The monomer–dimer gas on the medial bow-tie lattice

The infinite medial bow-tie lattice has sites A to E in each cell (r₁,r₂). The bonds are A–B, A–C, A–D(0,−1), A–E(0,−1), B–C, B–C(−1,0), B–D, C–E, D–E, D–E(−1,0) and their translates, where a bare letter means cell 0. Dimers cover bonds, no two sharing a site, with activity z = 1. Bound the pressure p = lim (ln Z)/N per site.

Bounds are rounded outwards (lower ones down, upper ones up). Gaps and percentages come from the printed numbers.

By Heilmann–Lieb the matching polynomial's roots are real, with squares x ≤ 4(4 − 1) = 12. So p is the mean of g(x) = ½ ln(1 + x), whose derivatives alternate in sign. By Godsil, ⟨xᵏ⟩ counts closed walks of length 2k on the tree of self-avoiding paths.

From A, the paths of 1, 2, … steps number 4, 12, 32, 96, 252, and the closed walks of 2, 4, … steps 4, 4² + 4×3 = 28, 4³ + 2×4×12 + 4×3² + 32 = 228, then 2004 and 18456.
From B, C, D or E, the paths of 1, 2, … steps number 4, 12, 34, 92, 254, and the closed walks of 2, 4, … steps 4, 4² + 4×3 = 28, 4³ + 2×4×12 + 4×3² + 34 = 230, then 2038 and 18876.
With two rings of 3 bonds per cell, the mean first departs from that on the tree of all non-reversing paths at k = 3: 232 − 6×2/5 = 1148/5.

For k = 0, 1, …, the moments mₖ = ⟨xᵏ⟩ begin 1, 4, 28, 1148/5, 10156/5, 18792, 895364/5, 8713004/5. The means of (12 − x)xᵏ begin 8, 20, 532/5, 724, 27912/5, 232156/5.

A Gauss, Radau or Lobatto rule replaces the spectrum by a few weighted nodes with the same moments up to order K, fixing none, one or both ends of x's range as nodes. The others are the roots of a polynomial that is orthogonal under the weight which vanishes at those ends. The rule integrates a Hermite interpolant of g, whose remainder has one sign, so rules with a node at 0 give lower bounds and the others upper bounds.
K = 1: Lobatto gives (2/3) g(0) + (1/3) g(12), so p ≥ 0.427.
   Gauss gives g(4), so p ≤ 0.805.
K = 2: Radau gives (3/7) g(0) + (4/7) g(7), so p ≥ 0.594.
   Radau gives (16/19) g(5/2) + (3/19) g(12) ≈ 0.5275 + 0.2025, so p ≤ 0.730.
K = 3: Lobatto gives (47/133) g(0) + 0.5628 g(133/25) + (14/167) g(12) ≈ 0 + 0.5188 + 0.1075, so p ≥ 0.626.
   Gauss, from the roots of 5x² − 49x + 56, gives 0.6257 g((49 − √1281)/10) + 0.3743 g((49 + √1281)/10) ≈ 0.2634 + 0.4209, so p ≤ 0.685.
K = 4: Radau, from the roots of 105x² − 1325x + 3248, gives (111/406) g(0) + 0.4614 g(3.330) + 0.2652 g(9.289) ≈ 0 + 0.338 + 0.309, so p ≥ 0.647.
   Radau, from the roots of 705x² − 5725x + 4936, gives 0.5469 g(0.9806) + 0.4061 g(7.140) + (444/9439) g(12) ≈ 0.187 + 0.426 + 0.060, so p ≤ 0.673.
K = 5: Lobatto, from the roots of 4936x² − 54085x + 109049, gives 0.2414 g(0) + 0.4247 g(2.664) + 0.3070 g(8.293) + 0.02689 g(12) ≈ 0 + 0.276 + 0.342 + 0.034, so p ≥ 0.652.
   Gauss, from the roots of 8880x³ − 136665x² + 515845x − 275608, gives 0.4454 g(0.6375) + 0.3557 g(4.984) + 0.1989 g(9.769) ≈ 0.1098 + 0.3182 + 0.2364, so p ≤ 0.665.
K = 6: Radau, from the roots of 68902x³ − 1251454x² + 6413283x − 8047957, gives 0.20075 g(0) + 0.36078 g(1.862) + 0.28301 g(6.2257) + 0.15546 g(10.07) ≈ 0 + 0.1897 + 0.2798 + 0.1869, so p ≥ 0.6564.
   Radau, from the roots of 394853x³ − 5435525x² + 17729202x − 7764719, gives 0.40353 g(0.51676) + 0.3408 g(4.210) + 0.2402 g(9.039) + 0.01545 g(12) ≈ 0.0841 + 0.2813 + 0.2770 + 0.0198, so p ≤ 0.6622.

Gaps are relative to the last row's midpoint, p ≈ 0.659, and some odd K are skipped.
K | p ≥ | p ≤ | gap/p
6 | 0.6564 | 0.6622 | 0.88%
7 | 0.6575 | 0.6603 | 0.42%
8 | 0.6584 | 0.6598 | 0.21%
10 | 0.65889 | 0.65924 | 0.053%
12 | 0.659005 | 0.659094 | 0.014%
14 | 0.659035 | 0.659059 | 0.0036%
16 | 0.6590429 | 0.6590493 | 0.00097%
These rules and 16 exact moments took 2 s. The Mayer series begins 2 − 7 + 574/15 − 2539/10 ≈ −220.6, with growing terms. At K = 8, knowing only x ≤ 24 gives p ≤ 0.6601, and having no ceiling p ≤ 0.6603, which multiply the gap by 1.2 and 1.4.

The covered share of the sites is ρ = ⟨zx/(1 + zx)⟩. Its derivatives in x alternate too, and the rules without the top node are Padé approximants. These are the first few.
ρ ≤ 4z/(1 + 4z) = 0.8000
ρ ≥ 4z/(1 + 7z) = 0.5000
ρ ≤ (20z + 56z²)/(5 + 49z + 56z²) ≤ 0.6910
ρ ≥ (420z + 2360z²)/(105 + 1325z + 3248z²) ≥ 0.5942
ρ ≤ (35520z + 298020z² + 275608z³)/(8880 + 136665z + 515845z² + 275608z³) ≤ 0.6502
K = 16 gives 0.630898 ≤ ρ ≤ 0.630961. The Bethe approximation, which ignores rings, gives p ≈ 0.6614, and that lies 0.36% of p above the upper bound. As z → ∞, the upper rule for ½⟨ln x⟩ puts the entropy of close-packed dimers at most 0.3106 per site, where the Brègman–Kahn–Lovász bound ln(4!)/8 is 0.3973.